Carrying a lower bound's operators from one geometry to the next: one C=C bond of ethenethiol

Ethenethiol (C₂H₄S, SMILES C=CS, with its heavy atoms numbered from the left). Bond lengths in Å: C1–C2 1.32. We keep 4 electrons in 4 localized RHF/6-31G* orbitals, and freeze the other 28. Filled in the mean field: 1 = σ(C1–C2), 2 = π(C1–C2). Empty: 3 = π*(C1–C2), 4 = σ*(C1–C2).

Let a_p and b_p remove an up and a down electron from orbital p, and E_pq = a_p†a_q + b_p†b_q. Then H = Σ h_pq E_pq + ½ Σ (pq|rs) (E_pq E_rs − δ_qr E_ps) is defined by these rounded integrals, with h_pq = h_qp and (pq|rs) = (qp|rs) = (rs|pq). Any others are set to zero. That can drop small repulsion integrals. With that and the rounding, this H is only a model of the active space. Energies are in millihartree.
h11 = −2654, h22 = −1839, h33 = −1542, h44 = −1304, h14 = 6, h23 = 12
(11|11) = 772, (11|22) = 525, (11|33) = 514, (11|44) = 687, (22|22) = 460, (22|33) = 462, (22|44) = 505, (33|33) = 490, (33|44) = 520, (44|44) = 669
(12|12) = 69, (13|13) = 24, (14|14) = 142, (23|23) = 134, (24|24) = 29, (34|34) = 41
(11|14) = −6, (11|23) = −8, (33|14) = −7, (33|23) = −9
(12|13) = −4, (12|34) = 48, (13|24) = 26, (13|34) = −3, (14|23) = 105

E₀ is the lowest energy of this finite-basis H for 4 electrons with total spin 0. ⟨H⟩ is linear in the moments γ_pq = ⟨E_pq⟩ and Γ(pq|rs) = ⟨E_pq E_rs⟩ − δ_qr γ_ps, the spin-free one- and two-electron reduced density matrices (RDMs). As H is real, we can take the state to be real, with γ_pq = γ_qp and Γ(pq|rs) = Γ(rs|pq) = Γ(qp|sr). Minimizing ⟨H⟩ over all values of the moments that meet a chosen set of necessary conditions is a semidefinite program, and gives a lower bound (the variational 2-RDM method, or bootstrap).

Our operators are the excitations E_pq, the triplet excitations M_pq = √6 b_p†a_q, the singlet pairs S_pq = b_q a_p + b_p a_q, the triplet pairs T_pq = √6 a_q a_p, the hole pairs S† and T†, and c_p = √2 a_p and c†. The square roots only clear fractions. Averaging a state over all directions of its spin leaves γ and Γ unchanged, so we always do so, for trial states too. Then γ and Γ determine the averages of our operators' products. Normal ordering gives
⟨M_pq†M_rs⟩ = 3δ_pr γ_qs − Γ(qp|rs) − 2Γ(qs|rp)
⟨S_pq†S_rs⟩ = Γ(pr|qs) + Γ(ps|qr)
⟨T_pq†T_rs⟩ = Γ(pr|qs) − Γ(ps|qr)
For holes, add 2δ_pq w_rs + 2δ_rs w_pq − δ_ps w_rq − δ_rq w_ps to each Γ(pq|rs), where w = δ − γ.

The N-representability conditions that we impose are:
- Sum rules, two for the number of electrons and one for the total spin: Σ γ_pp = 4, Σ_r Γ(pq|rr) = 3γ_pq and Σ_r Γ(pr|rq) = 0.
- Box bounds: 0 ≤ γ_pp ≤ 2, 0 ≤ Γ(pp|qq) ≤ 4, and any other γ is within ±1 and Γ within ±2.
- ⟨A†A⟩ ≥ 0 for each single operator A above.
- The square O†O has ⟨O†O⟩ ≥ 0 for every real combination O of the operators in a chosen basis, so that their moment matrix ⟨A†B⟩ is positive semidefinite. It has a block for each type of operator, and the constant 1 counts as type E. Complete blocks give the P (S, T), Q (S†, T†) and G (E, M) conditions.

This H is small enough to diagonalize, so we do that first. To make a trial state, we take the main kets of the exact lowest state, and optimize and round their amplitudes. This trial state, which we don't normalize, gives an upper bound. In its kets, pq creates the singlet pair a_p†b_q† + a_q†b_p†, and pp creates a_p†b_p†.
ψ = 200|11 22⟩ − 35|11 33⟩ − 10|22 44⟩ + 5|12 34⟩ − 5|14 23⟩ − 3|11 44⟩ + 3|33 44⟩
Its energy is U ≈ −5839.316, and its correlation energy, counted from its first ket, is 47. The orbitals hold 1.99, 1.93, 0.07 and 0.01 electrons. By the gap we mean U minus the lower bound, and by a gain or loss a rise or fall of the lower bound. We also solve with complete blocks beforehand, and use that bound and E₀ to judge our progress and decide when to stop.

We start with an empty basis. The bound is then −8278.

At each step we look for single operators or small groups that would rule out the current minimizer, and shortlist them, mainly by cheap estimates that use ψ. We try each candidate by solving again, and keep the one that raises the bound most per operator. Those that we show or work through are picked afterwards: the winner, and a sample that favours large gains and violations. Choices are made before rounding, and ties or very near ties are broken arbitrarily. Gains, losses and computed bounds follow from the rounded gaps, so a very small gain or loss shows as zero. Moments, matrix entries, weights and other diagnostics are each rounded from unrounded values, so they can disagree in the last digits, or show as zero when small. Numbers are computed in floating point unless they are called proved. Proved bounds are rounded outwards, and the windows between them come from the printed numbers, as do percentages. By the minimizer we mean the optimal moments, taken near their analytic centre if they aren't unique.

In tables, O combines the new operators, and perhaps some already in the basis, so that its square has a negative average at the minimizer.

Steps 1 to 11, showing only what we keep:
step | gap | add | O | ⟨O†O⟩ | in ψ | gain
1 | 2439 | E14, E23, E32 | E14 + E23 + 0.7 E32 | −8.6 | 0.42 | 1052
2 | 1387 | E41 | E14 + 0.6 E41 | −1.7 | 0.61 | 276
3 | 1111 | E12, E34, E43 | E12 + E34 + E43 | −12 | <0.1 | 462
4 | 649 | E21 | E12 + E21 | −3.9 | 0.09 | 138
5 | 511 | E13 | E12 − E13 | −4.0 | 0.02 | 56
6 | 455 | E24 | E13 + E24 | −4.0 | <0.01 | 104
7 | 351 | E42 | E13 + 0.6 E42 | −1.7 | 0.69 | 150
8 | 200.8 | E33 | E14 − E33 | −3.9 | 0.14 | 62.8
9 | 138.0 | E44 | E14 + E44 | −3.9 | 0.03 | 56.1
10 | 81.9 | E31 | E13 + 0.6 E31 | −1.7 | 0.69 | 49.1
11 | 32.8 | M14, M23, M32 | M23 + 0.4 M14 − 0.3 M32 | −0.66 | 0.088 | 18.2

The dual solution is a certificate: it writes ⟨H⟩ as the bound plus nonnegative terms, such as weighted squares. A term's slack is its value in ψ, so the slacks add up to the gap and show where the bound, or ψ, falls short. In a tight certificate, an operator's square can therefore have a large weight only if the operator nearly annihilates ψ. A certificate's split into squares isn't unique, so squares that we quote in different places can come from different splits. If a square averages to −v at the minimizer, forcing it up to zero should raise the bound by about kv²/2, where k is its stiffness. A new operator often gains more than that, since it allows other squares too. One extra solve gives the stiffness of every square: 1/k = gᵀ(∇²Φ)⁻¹g, where g is the gradient of that average with respect to the independent moments, and Φ = −μ Σ log det is the interior-point solver's barrier, summed over the blocks and scalar inequalities, at the central path's point with μ = gap/200.

Step 12. The gap is 14.56. We try 23 candidates, and show 10.
(a) The minimizer has γ23 = −0.36 (0.00 in ψ; coefficient 24 in ⟨H⟩, counting every term with this moment), γ22 = 1.92, γ33 = 0.077, Γ(22|33) = 0.00, Γ(23|32) = 0.00, Γ(23|33) = 0.06 and Γ(33|33) = 0.067. For O = M33 + 0.2 M32,
⟨O†O⟩ = [3γ33 − 3Γ(33|33)] + 0.04[3γ22 − 2Γ(22|33) − Γ(23|32)] + 0.4[3γ23 − 3Γ(23|33)] = 0.03 + 0.23 − 0.50 = −0.24, against 0.25 in ψ.
Adding M33 would give the enlarged matrix the lowest eigenvalue −0.25, whose eigenvector's square has stiffness 8.6, which suggests a gain of 0.27. It gains 0.56.
(b) The minimizer has Γ(14|14) = −0.213 (−0.10 in ψ; coefficient 142 in ⟨H⟩), γ11 = 1.98, γ44 = 0.022, Γ(11|44) = 0.012 and Γ(14|41) = 0.012. For O = M14 − 0.1 M41,
⟨O†O⟩ = [3γ44 − 2Γ(11|44) − Γ(14|41)] + 0.01[3γ11 − 2Γ(11|44) − Γ(14|41)] + 0.6Γ(14|14) = 0.030 + 0.059 − 0.128 = −0.039, against 0.018 in ψ.
Adding M41 would give eigenvalue −0.072 and stiffness 1300, so we expect 3.4. It gains 3.55.
(c) The minimizer has Γ(11|11) = 1.956 (1.980 in ψ), γ11 = 1.978 and Γ(44|44) = 0. For O = S11† + 0.1 S44†,
⟨O†O⟩ = [4 − 4γ11 + 2Γ(11|11)] + 0.01[4 − 4γ44 + 2Γ(44|44)] + 0.4Γ(14|14) = 0.000 + 0.039 − 0.085 = −0.046, against 0.010 in ψ.
Adding S11† and S44† would give eigenvalue −0.046 and stiffness 3000, so we expect 3.2. They gain 3.79.
Gains from other candidates: the constant → 0.64; M22 → 0.40; M44 → 0.51; S11 and S44 → 3.29; S14 and S44 → 0.52; S23 and S33 → 0.55; S11† and S33† → 1.70.
We keep M41, which moves an electron from σ(C1–C2) to σ*(C1–C2) and flips its spin. To see why M14 and M41 go together, note that M14|22 44⟩ = −M41|11 22⟩. These kets have amplitudes −10 and 200 in ψ, so they cancel in M14 − 0.05 M41. Its square averages to 0.0038 in ψ, against 0.019 for M14 alone. The new certificate has M41 in the square of M14 + 0.8 M23 − 0.18 M32 − 0.1 M41, with weight 45, and its cross terms with M41 supply 27 of the coefficient 142 of Γ(14|14) in ⟨H⟩.

Step 13. The gap is 11.01. We try 22 candidates, and show 7.
Slack in each block or other part of the certificate, leaving out any that rounds to zero: box bounds 0.3, single operators 2.8, E 7.6, M 0.3.
The off-diagonal moments that lower the minimizer's energy most, relative to ψ, are Γ(14|14) = −0.17 (−0.10 in ψ; coefficient 142 in ⟨H⟩), γ23 = −0.37 (0.00 in ψ; coefficient 24 in ⟨H⟩) and Γ(23|23) = −0.38 (−0.34 in ψ; coefficient 134 in ⟨H⟩).
add | lowest eigenvector of the enlarged matrix | eigenvalue −v | eigenvector's square in ψ | k | kv²/2 | gain
1 | 0.8 E23 + 0.4 E14 + 0.2 E32 + 0.4 + … | −0.20 | 0.15 | 23 | 0.46 | 0.69
E11 | 0.9 E23 + 0.4 E14 + 0.2 E32 + 0.2 E11 + … | −0.23 | 0.22 | 14 | 0.37 | 0.69
M22, M33 | 0.7 M22 − 0.7 M33 − 0.3 M32 + 0.1 M23 + … | −0.47 | 0.47 | 3.0 | 0.33 | 0.60
M33 | 0.9 M33 + 0.2 M32 − 0.2 M23 − 0.06 M14 + … | −0.23 | 0.26 | 10 | 0.26 | 0.59
S11†, S44† | S11† + 0.08 S44† | −0.029 | 0.0047 | 7800 | 3.3 | 2.47
S22†, S23† | 0.8 S23† + 0.5 S22† | −0.069 | 0.042 | 240 | 0.57 | 0.55
T14, T23 | 0.7 T14 − 0.7 T23 | −0.011 | 0.0064 | 5000 | 0.30 | 0.36
We keep S11† and S44†. Note that S11†|22 44⟩ = S44†|11 22⟩. These kets have amplitudes −10 and 200 in ψ, so they cancel in S11† + 0.05 S44†. Its square averages to 0.00015 in ψ, against 0.010 for S11† alone. The new certificate has S44† in the square of S11† + 0.06 S44†, with weight 118, and its cross terms with S44† supply 30 of the coefficient 142 of Γ(14|14) in ⟨H⟩.

Steps 14 to 17, showing only what we keep:
step | gap | add | O | ⟨O†O⟩ | in ψ | gain
14 | 8.54 | S22†, S33† | S11† + S22† + 0.3 S33† | −0.17 | 0.077 | 3.53
15 | 5.01 | S23† | S23† − 0.2 S33† | −0.13 | 0.17 | 0.60
16 | 4.41 | 1, E11 | E44 + 0.7 E11 − 1.4 | −0.011 | 0.0025 | 1.87
17 | 2.537 | S12, S34 | S34 + 0.1 S12 | −0.0081 | 0.0013 | 0.218

With 27 operators added, the gap is 2.319. We stop here, after trying one more step and undoing it, because its best candidate, M33, would gain only 0.003. The gap misses our target of 2.113 by a factor of about 1.10, so we loosen our targets for the later geometries by that factor. We try removing each operator in turn, and drop S23†, which adds little. The gap is then 2.323.

The sum-of-squares certificate for the conditions that we chose, rounded to rational numbers and verified in exact arithmetic, proves E₀ ≥ −5841.640. These are some of its main squares:
weight | operator | slack
533 | E14 + 0.26 E23 + 0.13 E32 + 0.08 E41 + … | 0.22
165 | E23 + 0.18 E32 + 0.07 E41 + 0.09 + … | 0.25
128 | M14 + 0.33 M23 − 0.08 M32 − 0.07 M41 | 0.06
25 | S22† + 0.89 S11† + 0.2 S33† + 0.09 S44† | 0.17
Note that E14|14 23⟩ = 2 E32|11 22⟩ and E14|12 34⟩ = −E32|11 22⟩. In ψ, |14 23⟩, |12 34⟩ and |11 22⟩ have amplitudes −5, 5 and 200, so they cancel in E14 + 0.075 E32. Its square averages to 0.0050 in ψ, against 0.016 for E14 alone.
Note that E23|11 33⟩ = E32|11 22⟩. These kets have amplitudes −35 and 200 in ψ, so they cancel in E23 + 0.17 E32. Its square averages to 0.011 in ψ, against 0.070 for E23 alone.
Note that M23|11 33⟩ = −M32|11 22⟩. These kets have amplitudes −35 and 200 in ψ, so they cancel in M23 − 0.17 M32. Its square averages to 0.0041 in ψ, against 0.18 for M23 alone.

With the trial state, we have proved −5841.640 ≤ E₀ ≤ −5839.316, a window of 2.324, or 4.9% of ψ's correlation energy. Our earlier diagonalization gave E₀ ≈ −5839.560, so the lower bound is off by 2.080 and the upper by 0.244.

The next geometry: one C=C bond of ethenethiol with its C1–C2 bond stretched to 1.75 Å. We number each geometry's orbitals to match the last as well as we can, by their names, integrals and mean-field density, and carry each operator over by those numbers. H now has these integrals:
h11 = −2095, h22 = −1547, h33 = −1410, h44 = −1459, h14 = 2, h23 = 9
(11|11) = 620, (11|22) = 439, (11|33) = 444, (11|44) = 584, (22|22) = 403, (22|33) = 410, (22|44) = 442, (33|33) = 443, (33|44) = 461, (44|44) = 600
(12|12) = 47, (13|13) = 23, (14|14) = 154, (23|23) = 141, (24|24) = 24, (34|34) = 32
(11|14) = −18, (11|23) = −14, (22|14) = 9, (22|23) = 13, (33|14) = −19, (33|23) = −21, (44|14) = 9, (44|23) = 8
(12|13) = −7, (12|24) = 2, (12|34) = 35, (13|24) = 22, (13|34) = −6, (14|23) = 114

As before, we first diagonalize H, solve with complete blocks, and make a trial state:
ψ = 50|11 22⟩ − 14|11 33⟩ − 5|22 44⟩ − 2|11 23⟩ + 2|12 34⟩ − 2|14 23⟩ + 2|33 44⟩
Its energy is U ≈ −4682.509, and its correlation energy, counted from its first ket, is 84. The orbitals hold 1.96, 1.84, 0.16 and 0.04 electrons.

With the same 26 operators, the bound is −4688.89 and the gap is 6.38. This is what removing some of them would lose, for the last H and for this one:
operator | loss before | loss now
E11 | 2.13 | 15.97
E24 | 101.9 | 81.2
E33 | 64.0 | 246.5
E34 | 65.0 | 45.1
E44 | 2.01 | 4.94
M14 | 5.83 | 7.33
S12 | 0.220 | 0.57
S34 | 0.220 | 0.57
S11† | 2.37 | 3.85
S44† | 0.97 | 1.91

We add nothing here, because the gap meets our loosened target of 8.25, and it meets the original one of 7.52 too. Complete blocks would leave 4.73. We try removing each operator in turn, but drop none.

The sum-of-squares certificate for the conditions that we chose, rounded to rational numbers and verified in exact arithmetic, proves E₀ ≥ −4688.89. These are some of its main squares:
weight | operator | slack
312 | E14 + 0.38 E23 + 0.23 E32 + 0.16 E41 + … | 1.7
124 | E44 + 0.98 E11 − 0.33 E23 − 1.98 + … | 0.2
90 | E23 + 0.29 E32 − 0.15 E33 + 0.23 + … | 0.9
53 | M14 + 0.32 M23 − 0.14 M41 − 0.13 M32 | 0.2
Since E14 puts an electron into the nearly full σ(C1–C2), it nearly annihilates ψ, and its square averages to only 0.047 there.

With the trial state, we have proved −4688.89 ≤ E₀ ≤ −4682.50, a window of 6.39, or 7.6% of ψ's correlation energy. Our earlier diagonalization gave E₀ ≈ −4683.97, so the lower bound is off by 4.92 and the upper by 1.47.

The next geometry: 4 electrons in 4 orbitals of ethenethiol with its C1–C2 bond stretched to 2.40 Å. The orbitals are now 1 = σ(C1–C2), 2 = p(C1), 3 = π*(C2–S), 4 = σ*(C1–C2). H now has these integrals:
h11 = −1681, h22 = −1316, h33 = −1232, h44 = −1397, h14 = −40, h23 = 2
(11|11) = 587, (11|22) = 291, (11|33) = 469, (11|44) = 386, (22|22) = 495, (22|33) = 236, (22|44) = 476, (33|33) = 514, (33|44) = 293, (44|44) = 589
(12|12) = 11, (13|13) = 55, (14|14) = 80, (23|23) = 36, (24|24) = 28, (34|34) = 11
(11|14) = −93, (11|23) = 44, (22|14) = 72, (22|23) = −73, (33|14) = −91, (33|23) = 63, (44|14) = 74, (44|23) = −54
(12|13) = 17, (12|24) = 11, (12|34) = −9, (13|24) = −3, (13|34) = −21, (14|23) = −41, (24|34) = −6

As before, we first diagonalize H, solve with complete blocks, and make a trial state:
ψ = 50|11 22⟩ + 33|11 23⟩ + 23|14 23⟩ − 13|11 33⟩ + 11|14 22⟩ + 10|13 24⟩ − 5|14 33⟩ − 5|22 44⟩ − 5|23 44⟩ − 4|11 44⟩ + 3|33 44⟩
Its energy is U ≈ −3849.868, and its correlation energy, counted from its first ket, is 80. The orbitals hold 1.70, 1.37, 0.63 and 0.31 electrons, each rounded separately.

With the same 26 operators, the bound is −3874.22 and the gap is 24.35. This is what removing some of them would lose, for the last H and for this one:
operator | loss before | loss now
E14 | 253.3 | 508
E21 | 0.79 | 4.37
E41 | 37.0 | 23.4
M23 | 2.72 | 3.00
S34 | 0.57 | 0.00
S33† | 3.51 | 3.32

Steps 1 and 2, showing only what we keep:
step | gap | add | O | ⟨O†O⟩ | in ψ | gain
1 | 24.35 | S23† | S22† − 0.5 S23† | −0.38 | 0.037 | 7.71
2 | 16.64 | M22 | M23 − 0.5 M14 + 0.5 M22 + 0.1 M41 | −0.13 | 0.12 | 0.88

Step 3. The gap is 15.76. We try 15 candidates, and show 7.
Off the diagonal, the energy is lowered most by Γ(14|14) = −0.30 (−0.18 in ψ; coefficient 80 in ⟨H⟩), Γ(11|23) = 0.68 (0.78 in ψ; coefficient 88 in ⟨H⟩), Γ(14|41) = 0.10 (0.18 in ψ; coefficient 80 in ⟨H⟩) and Γ(13|13) = −0.10 (0.00 in ψ; coefficient 55 in ⟨H⟩).
add | eigenvector | −v | in ψ | k | kv²/2 | gain
M11 | 0.6 M23 + 0.6 M11 + 0.4 M22 − 0.3 M14 + … | −0.10 | 0.013 | 54 | 0.27 | 0.41
M34, M42, M43 | 0.8 M34 + 0.5 M43 − 0.2 M42 | −0.23 | 0.42 | 2.9 | 0.08 | 0.08
M34, M43 | 0.9 M34 + 0.5 M43 | −0.025 | 0.48 | 4.0 | <0.01 | 0.00
S22, S33 | S33 + 0.2 S22 | −0.061 | 0.010 | 160 | 0.30 | 0.28
S23, S33 | 0.9 S33 + 0.3 S23 | −0.080 | 0.0038 | 380 | 1.2 | 1.03
S14† | 0.7 S14† + 0.5 S22† − 0.4 S23† + 0.3 S44† + … | −0.10 | 0.026 | 130 | 0.65 | 0.72
T14, T23 | 0.8 T23 − 0.5 T14 | −0.12 | 0.060 | 150 | 1.1 | 0.92
We keep S14†, which puts a singlet pair into σ(C1–C2) and σ*(C1–C2). The operator S14† + 0.3 S44† puts an electron into the combination of orbitals φ1 + 0.3φ4 (where φ_p is orbital p), which already holds 1.83 electrons. So its square averages to only 0.087 in ψ, against 0.46 for S14† alone. The new certificate has S14† in the square of S22† + 0.83 S14† + 0.81 S11† + 0.57 S44† + …, with weight 6.4, and its cross terms with S14† supply −29 of the coefficient −80 of γ14 in ⟨H⟩.

Step 4. The gap is 15.04. We try 18 candidates, and show 11.
Slack by part: E 12.1, M 1.1, S† 1.8.
Terms with most slack, taking at most one from each block: the square of E33 + 0.7 E11 − 0.52 E14 − 1.72 + … with weight 160 has 4.3; the square of S11† + 0.53 S22† + 0.36 S44† + 0.26 S14† + … with weight 24 has 1.2.
(a) The minimizer has γ11 = 1.74 (1.70 in ψ) and Γ(12|43) = 0.11 (0.04 in ψ; coefficient −18 in ⟨H⟩). For A = T14† and B = T23†,
⟨A†A⟩ = 6 − 3γ11 − 3γ44 + Γ(11|44) − Γ(14|41) = 0
⟨A†B⟩ = Γ(12|43) − Γ(13|42) = 0.12, ⟨B†B⟩ = 6 − 3γ22 − 3γ33 + Γ(22|33) − Γ(23|32) = 0.17
So O = A − 0.5B has ⟨O†O⟩ = −0.078, against 0.078 in ψ.
Adding T14† and T23† would give eigenvalue −0.060 and stiffness 500, so we expect 0.90. They gain 0.63.
(b) The minimizer has γ33 = 0.55 (0.63 in ψ) and Γ(24|43) = −0.03 (0.04 in ψ; coefficient −12 in ⟨H⟩). For A = M23, B = M44, C = M22 and D = M41,
⟨A†A⟩ = 3γ33 − 2Γ(22|33) − Γ(23|32) = 0.260
⟨A†B⟩ = −Γ(23|44) − 2Γ(24|43) = −0.038, ⟨B†B⟩ = 3γ44 − 3Γ(44|44) = 0.69
⟨A†C⟩ = 3γ23 − 3Γ(22|23) = −0.570, ⟨B†C⟩ = −Γ(22|44) − 2Γ(24|42) = 0.25, ⟨C†C⟩ = 3γ22 − 3Γ(22|22) = 1.49
⟨A†D⟩ = −2Γ(13|24) − Γ(14|23) = −0.45, ⟨B†D⟩ = 3γ14 − 3Γ(14|44) = 1.38, ⟨C†D⟩ = −2Γ(12|24) − Γ(14|22) = 0.26, ⟨D†D⟩ = 3γ11 − 2Γ(11|44) − Γ(14|41) = 4.57
So O = A − 0.5B + 0.4C + 0.2D has ⟨O†O⟩ = −0.079, against 0.10 in ψ.
Adding M44 would give eigenvalue −0.073 and stiffness 56, so we expect 0.15. It gains 0.29.
(c) The minimizer has Γ(33|33) = 0.017 (0.07 in ψ), Γ(22|33) = 0.46, Γ(23|32) = 0.46 and Γ(23|33) = −0.17. For O = S33 + 0.3 S23,
⟨O†O⟩ = 2Γ(33|33) + 0.09[Γ(22|33) + Γ(23|32)] + 1.2Γ(23|33) = 0.034 + 0.083 − 0.204 = −0.087, against 0.0071 in ψ.
Adding S23 and S33 would give eigenvalue −0.080 and stiffness 480, so we expect 1.5. They gain 1.20, though neither helps alone.
Gains from other candidates: M11 → 0.22; M12, M42 and M43 → 0.14; M33 → 0.04; S23, S33 and S44 → 1.27; S24 → 0.02; S33 and S44 → 0.00; S12† and S13† → 0.48; T14 and T23 → 0.63.
We keep S23 and S33.

Step 5. The gap is 13.84. We try 20 candidates, and show 9.
add | eigenvector | −v | in ψ | k | kv²/2 | gain
M11 | 0.5 M14 − 0.5 M11 − 0.5 M23 − 0.3 M22 + … | −0.050 | 0.016 | 150 | 0.19 | 0.43
S11 | 0.9 S33 + 0.3 S23 + 0.06 S11 | −0.010 | 0.013 | 4100 | 0.21 | 0.22
S22, S44 | 0.7 S44 − 0.5 S33 − 0.4 S23 + 0.3 S22 | −0.10 | 0.041 | 34 | 0.17 | 0.19
S44 | 0.8 S33 − 0.5 S44 + 0.2 S23 | −0.063 | 0.015 | 22 | 0.04 | 0.07
S12†, S13† | 0.9 S13† + 0.3 S12† | −0.048 | 0.018 | 530 | 0.61 | 0.95
S12†, S13†, S24† | 0.8 S13† + 0.5 S12† + 0.4 S24† | −0.10 | 0.023 | 130 | 0.65 | 1.44
S13†, S34† | S13† + 0.1 S34† | −0.016 | 0.041 | 390 | 0.05 | 0.09
T14, T23 | 0.8 T23 − 0.6 T14 | −0.066 | 0.059 | 400 | 0.87 | 0.60
T14†, T23† | 0.8 T14† − 0.6 T23† | −0.066 | 0.059 | 400 | 0.87 | 0.60
We keep S12†, S13† and S24†.

Step 6. The gap is 12.40. We try 15 candidates, and show 9.
(a) The minimizer has γ33 = 0.56 (0.63 in ψ) and Γ(11|22) = 2.59 (2.40 in ψ). For A = M23, B = M11, C = M22 and D = M41,
⟨A†A⟩ = 3γ33 − 2Γ(22|33) − Γ(23|32) = 0.28
⟨A†B⟩ = −Γ(11|23) − 2Γ(12|31) = −0.009, ⟨B†B⟩ = 3γ11 − 3Γ(11|11) = 0.69
⟨A†C⟩ = 3γ23 − 3Γ(22|23) = −0.53, ⟨B†C⟩ = −Γ(11|22) − 2Γ(12|21) = −0.33, ⟨C†C⟩ = 3γ22 − 3Γ(22|22) = 1.45
⟨A†D⟩ = −2Γ(13|24) − Γ(14|23) = −0.38, ⟨B†D⟩ = −3Γ(11|14) = −1.51, ⟨C†D⟩ = −2Γ(12|24) − Γ(14|22) = 0.27, ⟨D†D⟩ = 3γ11 − 2Γ(11|44) − Γ(14|41) = 4.45
So O = A + 0.9B + 0.5C + 0.3D has ⟨O†O⟩ = −0.20, against 0.077 in ψ.
Adding M11 would give eigenvalue −0.13 and stiffness 300, so we expect 2.5. It gains 2.50.
(b) The minimizer has Γ(22|33) = 0.47 (0.56 in ψ) and Γ(33|33) = 0.061 (0.067 in ψ). For A = S33, B = S23 and C = S14,
⟨A†A⟩ = 2Γ(33|33) = 0.1213
⟨A†B⟩ = 2Γ(23|33) = −0.333, ⟨B†B⟩ = Γ(22|33) + Γ(23|32) = 0.912
⟨A†C⟩ = 2Γ(13|43) = 0.018, ⟨B†C⟩ = Γ(12|43) + Γ(13|42) = 0.11, ⟨C†C⟩ = Γ(11|44) + Γ(14|41) = 0.44
So O = A + 0.4B − 0.1C has ⟨O†O⟩ = −0.0072, against 0.010 in ψ.
Adding S14 would give eigenvalue −0.0068 and stiffness 3600, so we expect 0.08. It gains 0.17.
Gains from other candidates: M33 → 0.04; M33 and M44 → 2.55; M44 → 0.78; S11 → 0.16; S11 and S14 → 1.42; S34† → 0.60; T14 and T23 → 0.46.
We keep M11, which flips the spin in σ(C1–C2).

With 9 operators added, the gap is 9.90. We stop here, because the gap meets our loosened target of 11.47, and it meets the original one of 10.45 too. Complete blocks would leave 6.91. We try removing each operator in turn, and drop M14, S12 and S34, which add little. The gap is then 9.92.

The sum-of-squares certificate for the conditions that we chose, rounded to rational numbers and verified in exact arithmetic, proves E₀ ≥ −3859.80. These are some of its main squares:
weight | operator | slack
165 | E33 + 0.83 E11 − 0.82 E14 − 1.8 + … | 1.8
40 | E12 + 0.53 E42 − 0.48 E43 + 0.44 E13 + … | 1.7
28 | E11 + 0.97 E44 − 0.09 E14 − 2.03 + … | 0.4
15 | M23 + 0.91 M11 + 0.59 M22 + 0.35 M41 + … | 0.4

With the trial state, we have proved −3859.80 ≤ E₀ ≤ −3849.86, a window of 9.94, or 12% of ψ's correlation energy. Our earlier diagonalization gave E₀ ≈ −3850.53, so the lower bound is off by 9.27 and the upper by 0.67.

The next geometry: 4 electrons in 4 orbitals of ethenethiol with its C1–C2 bond stretched to 2.85 Å. The orbitals are now 1 = sp(C2), 2 = pz(C1), 3 = πz*(C2–S), 4 = p(C1). H now has these integrals:
h11 = −1544, h22 = −1247, h33 = −1173, h44 = −1342, h14 = 22, h23 = −1
(11|11) = 614, (11|22) = 222, (11|33) = 497, (11|44) = 282, (22|22) = 536, (22|33) = 175, (22|44) = 508, (33|33) = 545, (33|44) = 215, (44|44) = 618
(12|12) = 2, (13|13) = 64, (14|14) = 33, (23|23) = 4, (24|24) = 31, (34|34) = 3
(11|14) = 78, (11|23) = 19, (22|14) = −53, (22|23) = −30, (33|14) = 70, (33|23) = 23, (44|14) = −62, (44|23) = −24
(12|13) = 6, (12|24) = −6, (12|34) = 2, (13|24) = −2, (13|34) = 14, (14|23) = 9, (24|34) = −2

As before, we first diagonalize H, solve with complete blocks, and make a trial state:
ψ = 20|14 23⟩ − 16|11 23⟩ − 15|11 22⟩ + 9|13 24⟩ + 4|11 44⟩ + 3|14 22⟩ + 2|23 44⟩
Its energy is U ≈ −3592.254. The orbitals hold 1.38, 1.11, 0.87 and 0.64 electrons.

With the same 32 operators, the bound is −3610.81 and the gap is 18.56. This is what removing some of them would lose, for the last H and for this one:
operator | loss before | loss now
1 | 154.8 | 284
E12 | 5.21 | 2.43
E31 | 2.30 | 3.26
E41 | 15.65 | 1.47
E42 | 5.33 | 3.50
E43 | 7.08 | 4.30
E44 | 4.30 | 4.08
M23 | 4.44 | 2.08
M32 | 0.32 | 0.04
S33 | 0.55 | 0.20

We add nothing here, because the gap meets our loosened target of 19.86, though it misses the original one of 18.10. Complete blocks would leave 11.81. We try removing each operator in turn, and drop E21, M32, S23 and S33, which add little. The gap is then 18.97.

The sum-of-squares certificate for the conditions that we chose, rounded to rational numbers and verified in exact arithmetic, proves E₀ ≥ −3611.23. These are some of its main squares:
weight | operator | slack
271 | E33 + 0.91 E11 + 0.42 E14 − 1.93 + … | 3.0
12 | E44 + 0.88 E11 + 0.18 E23 − 2.1 + … | 1.0
11 | E12 − 0.74 E42 + 0.41 E43 − 0.08 E24 + … | 4.7
5.7 | M23 + 0.7 M11 − 0.4 M41 + 0.28 M22 | 1.7

With the trial state, we have proved −3611.23 ≤ E₀ ≤ −3592.25, a window of 18.98. Our earlier diagonalization gave E₀ ≈ −3595.19, so the lower bound is off by 16.04 and the upper by 2.94.

Here is a summary, with the gap that each H has if we give it the final basis, or complete blocks:
C1–C2 in Å | gap at first | added | dropped | kept | gap then | with the final basis | with complete blocks
1.32 | 2439 | 27 | 1 | 26 | 2.323 | 11.91 | 1.197
1.75 | 6.38 | 0 | 0 | 26 | 6.38 | 16.68 | 4.73
2.4 | 24.35 | 9 | 3 | 32 | 9.92 | 11.29 | 6.91
2.85 | 18.56 | 0 | 4 | 28 | 18.97 | 18.97 | 11.81